Effective mass along ∇z from the ground state's density, in an orthorhombic lattice with space group Pmmn

In the infinite continuum, H = −∇² + (∇²√ρ)/√ρ has ground state √ρ, where

ρ = 1 − 0.3 C₁ − 0.25 C₂ − 0.4 C₃
C₁ = cos z
C₂ = sin x sin y
C₃ = sin x sin z

The coordinates are the phases of the reciprocal basis vectors, in which ∇² = ∂x² + 1.5∂y² + 2∂z². For small k along ∇z the lowest band is φ|k|². Bound φ = m/m*, which is also a mean-field condensate's superfluid fraction at this density.

Bounds are rounded outwards (lower ones down, upper ones up). Percentages come from the printed numbers.

For periodic u, the state √ρ exp(iκ(z + u)) has energy κ²J, where J = ⟨ρ|∇(z + u)|²⟩ is a mean over the cell. The best u is exact to order κ², so φ = min J/2. Subdividing the cell proves 0.24 ≤ ρ ≤ 1.76, so φ ≥ 0.24. By Cauchy–Schwarz, any conserved current also gives a lower bound. A uniform one gives φ ≥ 1/⟨1/ρ⟩ ≥ 0.88, and straight streamlines (Leggett) the mean of each line's harmonic mean, φ ≥ 0.90. At fixed z, ρ averages to 1 − 0.3 cos z, so the best u(z) gives the harmonic mean of that, φ ≤ 0.954.

Any u has a residual r = ∇·ρ∇(z + u), and correcting it would lower J by exactly ⟨r (−∇·ρ∇)⁻¹ r⟩. Replacing ρ there by its extremes puts the minimum between J − R/0.24 and J − R/1.76, where R = ⟨r (−∇²)⁻¹ r⟩. These nine waves are needed, with −∇²f = tf:

wave | t | mean square
f₁ = sin z | 2 | 1/2
f₂ = sin x cos z | 3 | 1/4
f₃ = sin x | 1 | 1/2
f₄ = sin y cos z | 3.5 | 1/4
f₅ = sin x sin y sin z | 4.5 | 1/8
f₆ = cos 2x sin y cos z | 7.5 | 1/8
f₇ = sin 2z | 8 | 1/2
f₈ = sin x cos 2z | 9 | 1/4
f₉ = cos 2x sin 2z | 12 | 1/4

∇z·∇C₁ = −2 f₁, ∇z·∇C₂ = 0 and ∇z·∇C₃ = 2 f₂. So u = 0 has r = 0.6 f₁ − 0.8 f₂ and R = 0.6²×(1/2)/2 + 0.8²×(1/4)/3 ≈ 0.1433, giving 0.701 ≤ φ ≤ 0.960, which gains nothing from below. Next vary u in f₁ and f₂.

−∇·(C₁∇f₁) = 2 f₇
−∇·(C₂∇f₁) = 2 f₅
−∇·(C₃∇f₁) = −2 f₈
−∇·(C₁∇f₂) = (1/2) f₃ + (5/2) f₈
−∇·(C₂∇f₂) = f₄ − 2 f₆
−∇·(C₃∇f₂) = f₇ − (3/2) f₉

With coefficients c₁ and c₂, J = 2 − 0.6 c₁ + 0.4 c₂ + c₁² + 0.75 c₂². Near its minimum, u = 0.3 f₁ − 0.27 f₂ has J ≈ 1.8567 and
r = 0.01 f₂ − 0.0405 f₃ − 0.0675 f₄ + 0.15 f₅ + 0.135 f₆ + 0.072 f₇ − 0.4425 f₈ + 0.162 f₉.
Then R ≈ 0.00839 (its largest parts being 65% from f₈, 9.8% from f₃ and 7.4% from f₅), so 0.910 ≤ φ ≤ 0.926. The best u has the symmetry of ∇z·∇ρ, and all such waves up to a cutoff give:

symmetrized waves in u | J/2 ≤ | φ ≥ | φ ≤ | width/(1 − φ) | time
4 with t ≤ 3 | 0.928 | 0.912 | 0.926 | 18% | 1 ms
9 with t ≤ 7 | 0.928 | 0.913 | 0.926 | 17% | 0.9 ms
20 with t ≤ 12 | 0.92380 | 0.92270 | 0.92365 | 1.2% | 0.9 ms
44 with t ≤ 22.5 | 0.923492 | 0.923379 | 0.923477 | 0.13% | 2 ms
97 with t ≤ 39.5 | 0.923461 | 0.923444 | 0.923459 | 0.020% | 3 ms
214 with t ≤ 71 | 0.92345556 | 0.92345492 | 0.92345547 | 0.00072% | 6 ms

So 1.08288924 ≤ m*/m ≤ 1.08288990. Second order in ρ − 1 gives 1 − 0.1433/2, which is provably too high, by about 6.4% of 1 − φ. Along ∇x, φ lies in [0.9791, 0.9792], so that direction is lighter. Along ∇y, φ lies in [0.9899, 0.9900], so that direction is lighter.

Changing the modulation gives:

ρ | second order | certified φ
1 − 0.15 C₁ − 0.125 C₂ − 0.2 C₃ | 0.9821 | [0.9818, 0.9819]
1 − 0.25 C₂ − 0.4 C₃ | 0.9733 | [0.9722, 0.9723]
1 − 0.3 C₁ − 0.4 C₃ | 0.9283 | [0.9244, 0.9245]
1 − 0.3 C₁ − 0.25 C₂ | 0.9550 | [0.9535, 0.9536]